Is there a gap in a qubit chain with the move 001 ↔ 010 ↔ 100?

Each site of an infinite chain has the states |0⟩, |1⟩, and H = Σhᵢ, where hᵢ acts on 3 consecutive sites as P₁, the projector on
P₁: 3|001⟩ − 2|010⟩ + |100⟩
Bound Δ, the infimum of the positive spectrum over all finite defects and domain walls between zero-energy states.

All bounds are rounded outwards (lower ones down, upper ones up). The percentage width comes from the printed bounds.

The moves conserve the count N(1). Up to period 3, the repeating patterns on which no term acts are 0, 1 and 011.

Upper bounds. H maps a finite defect in such patterns only to other shapes and positions of it, and any positive level among these is at least Δ (z is the Bloch phase per step, tried at ±1). A search of hundreds of defects for low levels gave these examples:
- …111 00 111… and …111 010 111… form a closed class, which travels in steps of 1. On it 14H = [[10+3z+3z⁻¹,−2−6z⁻¹], [−2−6z,4]]. At z = −1 there is 1 zero mode, and the next level is 4/7.
- …000 1 000… only hops, in steps of 1. On it 14H = 14 − 8z − 8z⁻¹ + 3z² + 3z⁻². At z = 1 this is 2/7.
- …110110 0 011011… reaches more than 1000 shapes. Keeping 3, 10, 40, 200, 1000 of them, always adding the narrowest neighbour (widths up to 3, 5, 7, 10, 12), and minimizing ⟨H²⟩/⟨H⟩, which ignores zero modes, gives Δ ≤ 0.582, 0.430, 0.166, 0.121, 0.114, the last at z = 1.

On 4 sites, h₁+h₂ splits the strings on which it acts into connected classes:
0001 0010 0100 1000: [[9,−6,3,0], [−6,13,−8,3], [3,−8,5,−2], [0,3,−2,1]]/14, eigenvalues 0 (×2), 3/7, 11/7
0011 0101 1001 1010 1100: [[9,−6,3,0,0], [−6,4,−2,0,0], [3,−2,10,−6,3], [0,0,−6,4,−2], [0,0,3,−2,1]]/14, eigenvalues 0 (×3), 11/14, 17/14

On 5 sites, h₁+h₂+h₃ has these classes:
00001 00010 00100 01000 10000: [[9,−6,3,0,0], [−6,13,−8,3,0], [3,−8,14,−8,3], [0,3,−8,5,−2], [0,0,3,−2,1]]/14, characteristic polynomial x²(14x − 11)(98x² − 217x + 55), eigenvalues 0 (×2), (31 − √521)/28, 11/14, (31 + √521)/28
the 10 strings connected to 00011: eigenvalues 0 (×4), 0.271, 0.472, 0.645, 1.09, …
00111 01011 10011 10101 11001 11010 11100: [[9,−6,3,0,0,0,0], [−6,4,−2,0,0,0,0], [3,−2,10,−6,3,0,0], [0,0,−6,4,−2,0,0], [0,0,3,−2,10,−6,3], [0,0,0,0,−6,4,−2], [0,0,0,0,3,−2,1]]/14, characteristic polynomial x⁴(x − 1)(98x² − 196x + 89), eigenvalues 0 (×4), (14 − 3√2)/14, 1, (14 + 3√2)/14

Lower bounds. Let εₘ be the least nonzero level of m consecutive terms with open ends. Terms more than 2 apart commute, so their products are ≥ 0, and ‖h‖ ≤ 1. Squaring the block and adding its translates, as Knabe did, then gives Δ ≥ (mεₘ − 2²)/(m − 2), which no length below makes positive. More flexibly, a semidefinite program makes Σᵢⱼhᵢhⱼ/(m − |i − j|) − γΣhᵢ/m + Y⊗1 − 1⊗Y ≥ 0 on the block, where Y acts on the excited states of m − 1 terms, within each class of strings that they connect. Over all translates Y cancels and only distant products are missing, so H² ≥ γH and Δ ≥ γ.
m | largest matrix | εₘ ≥ | in the class of | unknowns in Y | γ | seconds
3 | 10 | 0.2709 | 00011 | 6 | fails (≈ −0.51) | 0.01
4 | 20 | 0.2058 | 000011 | 33 | fails (≈ −0.14) | 0.02
5 | 35 | 0.1620 | 0000111 | 164 | fails (≈ −0.010) | 0.04
6 | 70 | 0.1426 | 00000111 | 771 | 0.0440 | 0.3
7 | 126 | 0.1216 | 000001111 | 3468 | 0.0545 | 7
8 | 252 | 0.1140 | 0000001111 | – | not run | 0.1

What mattered at m = 6. Each version of that inequality is limited by a worst block state (uncertified), whose products at distance 0, 1, … add up to about the best γ, in units of its energy. With Y = 0 it has 8, 16, 18, 34, 13, 11% of its energy on successive terms, whereas Y forces equal shares.
version | products by distance | γ
Y = 0 | 1.000, −0.292, −0.926, 0.045, 0.022, 0.0004 | none
no products beyond distance 2 | 1.000, −0.336, −0.839 | none
full | 1.0000, −0.3096, −0.7119, 0.0435, 0.0215, 0.0006 | 0.0440

So 0.0545 ≤ Δ ≤ 0.114, a width of 52% of the upper bound.